A sum of squares for two coupled anharmonic coordinates

(a) A particle in two dimensions has H = −∇² + V with V = x⁴/2 + 2x³y + 4x²y² + y²/2 (ħ²/2m = 1). E₀ is its lowest energy. Enclose E₀ between a sum of squares and a Gaussian.
(b) As in (a), with V = 2x⁴ + 2x³y + 4x²y² + y²/2.
(c) As in (a), with V = 4x⁴ + 2x³y + 4x²y² + y²/2.

Bounds are rounded outwards (lower ones down, upper ones up). Gaps and percentages come from the rounded numbers as printed.

(a) For any real vector field W, H = ΣAᵢ†Aᵢ + U with Aᵢ = ∂ᵢ + Wᵢ and U = V + div W − |W|². So E₀ ≥ min U.

W = (2x/3, 2y/3) has div W = 4/3 and |W|² = 4x²/9 + 4y²/9, so
  U = x⁴/2 + 2x³y + 4x²y² − 4x²/9 + y²/18 + 4/3
    = (1/2)(x² + 2xy − 4/9)² + 2(xy + 2/9)² + y²/18 + 92/81
and E₀ ≥ 92/81 > 1.13.

Upper bound. Let ψ² be Gaussian with covariance C = [[α, κ], [κ, β]] and mean 0, so that its kinetic energy is tr C⁻¹/4. Here ⟨V⟩ = 3α²/2 + 6ακ + 4αβ + 8κ² + β/2. With α = 1/3, β = 1/3 and κ = −1/30, E₀ ≤ (25/33 + 25/33) + (1/6 − 1/15 + 34/75 + 1/6) = 1844/825 < 2.24.

So 1.13 ≤ E₀ ≤ 2.24, a gap of 52% of the zero-point energy. Numerically (uncertified) E₀ ≈ 2.146. On the same scale the lower bound misses it by 47%, and the upper by 4.4%.

(b) W = (2x/3, 2y/3) has div W = 4/3 and |W|² = 4x²/9 + 4y²/9, so
  U = 2x⁴ + 2x³y + 4x²y² − 4x²/9 + y²/18 + 4/3
    = 2(x² + xy/2 − 1/9)² + (7/2)(xy + 2/63)² + y²/18 + 740/567
and E₀ ≥ 740/567 > 1.305.

W = (4x/3, 2y/3) has div W = 2 and |W|² = 16x²/9 + 4y²/9, so
  U = 2x⁴ + 2x³y + 4x²y² − 16x²/9 + y²/18 + 2
    = 2(x² + xy/2 − 4/9)² + (7/2)(xy + 8/63)² + y²/18 + 878/567
and E₀ ≥ 878/567 > 1.548.

Upper bound. Here ⟨V⟩ = 6α² + 6ακ + 4αβ + 8κ² + β/2. With α = 1/4, β = 1/2 and κ = −1/40, E₀ ≤ (200/199 + 100/199) + (3/8 − 3/80 + 101/200 + 1/4) < 2.601.

So 1.548 ≤ E₀ ≤ 2.601, a gap of 42% of the zero-point energy. Numerically (uncertified) E₀ ≈ 2.5253. On the same scale the lower bounds 1.305 and 1.548 miss it by 48% and 39%, and the upper by 3.0%.

(c) W = (2x/3, 2y/3) has div W = 4/3 and |W|² = 4x²/9 + 4y²/9, so
  U = 4x⁴ + 2x³y + 4x²y² − 4x²/9 + y²/18 + 4/3
    = 4(x² + xy/4 − 1/18)² + (15/4)(xy + 2/135)² + y²/18 + 1604/1215
and E₀ ≥ 1604/1215 > 1.32.

W = (5x/3, 2y/3) has div W = 7/3 and |W|² = 25x²/9 + 4y²/9, so
  U = 4x⁴ + 2x³y + 4x²y² − 25x²/9 + y²/18 + 7/3
    = 4(x² + xy/4 − 25/72)² + (15/4)(xy + 5/54)² + y²/18 + 442/243
and E₀ ≥ 442/243 > 1.81.

Upper bound. Here ⟨V⟩ = 12α² + 6ακ + 4αβ + 8κ² + β/2. With α = 1/5, β = 2/5 and κ = 0, E₀ ≤ (5/4 + 5/8) + (12/25 + 8/25 + 1/5) = 23/8 < 2.88.

So 1.81 ≤ E₀ ≤ 2.88, a gap of 38% of the zero-point energy. Numerically (uncertified) E₀ ≈ 2.812. On the same scale the lower bounds 1.32 and 1.81 miss it by 53% and 36%, and the upper by 2.4%.